Completing the square for a linear-plus-cubic potential in three dimensions

(a) A particle in three dimensions has H = −∇² + V with V = r³/2 − r (ħ²/2m = 1). E₀ is its lowest energy with angular momentum ℓ = 1. Bound E₀ from below by factorizing H, and from above by a trial state.
(b) As in (a), with V = 2r³ − r.
(c) As in (a), with V = 9r³ − r.

Bounds are rounded outwards (lower ones down, upper ones up). Gaps, and the percentages by which bounds miss, come from the rounded numbers as printed.

(a) Writing ψ = rYf(r), with Y a spherical harmonic, makes f a radial function in 5 dimensions, with ∇²f = f″ + 4f′/r and weight r⁴.

For real W(r), integrating ‖f′ + Wf‖² by parts gives H = A†A + U, with A = d/dr + W and U = V + div W − W², where div W = W′ + 4W/r (it is enough to treat f that vanish near r = 0). As A†A ≥ 0, E₀ ≥ inf U, and a number lies under U if the difference can be written with no negative term.

With W = ar, U = r³/2 − a²r² − r + 5a, and inf U is largest near a = 0.953. For W = r,
  div W = 5 and W² = r²
  U = r³/2 − r² − r + 5
  U − 17/6 = r³/2 − r² − r + 13/6 = (r − 5/3)²(r/2 + 23/48) + (3/16)(r − 19/9)² ≥ 0
so E₀ ≥ 17/6 > 2.833.

Upper bound. The mean energy of any trial state is at least E₀. The state f = e^(−a²r²/2) has ⟨rⁿ⁺²⟩/⟨rⁿ⟩ = (n + 5)/(2a²) and ⟨r⟩ = 8/(3√π·a), and kinetic energy 5a²/2. So ⟨H⟩ = 5a²/2 + 4/(√π·a³) − 8/(3√π·a), which has a minimum near a = 1.01, and a = 1 gives E₀ ≤ 5/2 + 4/√π − 8/(3√π) = 5/2 + 4/(3√π) < 3.253.

So 2.833 ≤ E₀ ≤ 3.253, a gap of 11% of the height above the bottom of the well (3.77). Numerically (uncertified) E₀ ≈ 3.2264. On the same scale the lower bound misses it by 10%, and the upper by 0.71%. In the numerical state, ⟨A†A⟩ makes up 5% of E₀ − 17/6 and ⟨U − 17/6⟩ the other 95%.

(b) With W = ar, U = 2r³ − a²r² − r + 5a, and inf U is largest near a = 1.77. For W = 5r/3,
  div W = 25/3 and W² = 25r²/9
  U = 2r³ − 25r²/9 − r + 25/3
  U − 4217/648 = 2r³ − 25r²/9 − r + 1183/648 = (r − 13/12)²(2r + 14/9) + 5r/216 ≥ 0
so E₀ ≥ 4217/648 > 6.507.

With W = kr + b + a/r, U = 2r³ − k²r² − (2bk + 1)r − 2ak − b² + 5k + (4b − 2ab)/r + (3a − a²)/r², and inf U is largest near a = 0.415, b = −1.17 and k = 2.50. For W = 5r/2 − 6/5 + 9/(20r),
  div W = 25/2 − 24/(5r) + 27/(20r²) and W² = 25r²/4 − 6r + 369/100 − 27/(25r) + 81/(400r²)
  U = 2r³ − 25r²/4 + 5r + 881/100 − 93/(25r) + 459/(400r²)
  r²(U − 1391/200) = 2r⁵ − 25r⁴/4 + 5r³ + 371r²/200 − 93r/25 + 459/400 = (r − 2/3)²[(r − 5/4)²(2r + 5/12) + (r − 11/8)² + 1/1550] + (343/20925)(r − 29/28)² ≥ 0
so E₀ ≥ 1391/200 = 6.955.

Upper bound. The state f = e^(−a²r²/2) has ⟨rⁿ⁺²⟩/⟨rⁿ⟩ = (n + 5)/(2a²) and ⟨r⟩ = 8/(3√π·a), and kinetic energy 5a²/2. So ⟨H⟩ = 5a²/2 + 16/(√π·a³) − 8/(3√π·a), which has a minimum near a = 1.37, and a = 7/5 gives E₀ ≤ 49/10 + 2000/(343√π) − 40/(21√π) < 7.116.

So 6.955 ≤ E₀ ≤ 7.116, a gap of 2.2% of the height above the bottom of the well (7.35). Numerically (uncertified) E₀ ≈ 7.0766. On the same scale the lower bounds 6.507 and 6.955 miss it by 7.7% and 1.7%, and the upper by 0.54%. In the numerical state, and for the last W, ⟨A†A⟩ makes up 8% of E₀ − 1391/200 and ⟨U − 1391/200⟩ the other 92%.

(c) With W = ar, U = 9r³ − a²r² − r + 5a, and inf U is largest near a = 3.33. For W = 7r/2,
  div W = 35/2 and W² = 49r²/4
  U = 9r³ − 49r²/4 − r + 35/2
  U − 105/8 = 9r³ − 49r²/4 − r + 35/8 = (r − 1)²(9r + 5/4) + (9/2)(r − 5/6)² ≥ 0
so E₀ ≥ 105/8 = 13.125.

With W = kr + b + a/r, U = 9r³ − k²r² − (2bk + 1)r − 2ak − b² + 5k + (4b − 2ab)/r + (3a − a²)/r², and inf U is largest near a = 0.372, b = −1.41 and k = 4.55. For W = 9r/2 − 4/3 + 1/(3r),
  div W = 45/2 − 16/(3r) + 1/r² and W² = 81r²/4 − 12r + 43/9 − 8/(9r) + 1/(9r²)
  U = 9r³ − 81r²/4 + 11r + 319/18 − 40/(9r) + 8/(9r²)
  r²(U − 111/8) = 9r⁵ − 81r⁴/4 + 11r³ + 277r²/72 − 40r/9 + 8/9 = (r − 5/12)²[(r − 1)²(9r + 5) + (1/4)(r − 3/8)² + 1761/71168] + (7225/640512)(r − 327/340)² ≥ 0
so E₀ ≥ 111/8 = 13.875.

Upper bound. The state f = e^(−a²r²/2) has ⟨rⁿ⁺²⟩/⟨rⁿ⟩ = (n + 5)/(2a²) and ⟨r⟩ = 8/(3√π·a), and kinetic energy 5a²/2. So ⟨H⟩ = 5a²/2 + 72/(√π·a³) − 8/(3√π·a), which has a minimum near a = 1.88, and a = 15/8 gives E₀ ≤ 1125/128 + 4096/(375√π) − 64/(45√π) < 14.150.

So 13.875 ≤ E₀ ≤ 14.150, a gap of 1.9% of the height above the bottom of the well (14.2). Numerically (uncertified) E₀ ≈ 14.1077. On the same scale the lower bounds 13.125 and 13.875 miss it by 6.9% and 1.6%, and the upper by 0.30%. In the numerical state, and for the last W, ⟨A†A⟩ makes up 4% of E₀ − 111/8 and ⟨U − 111/8⟩ the other 96%.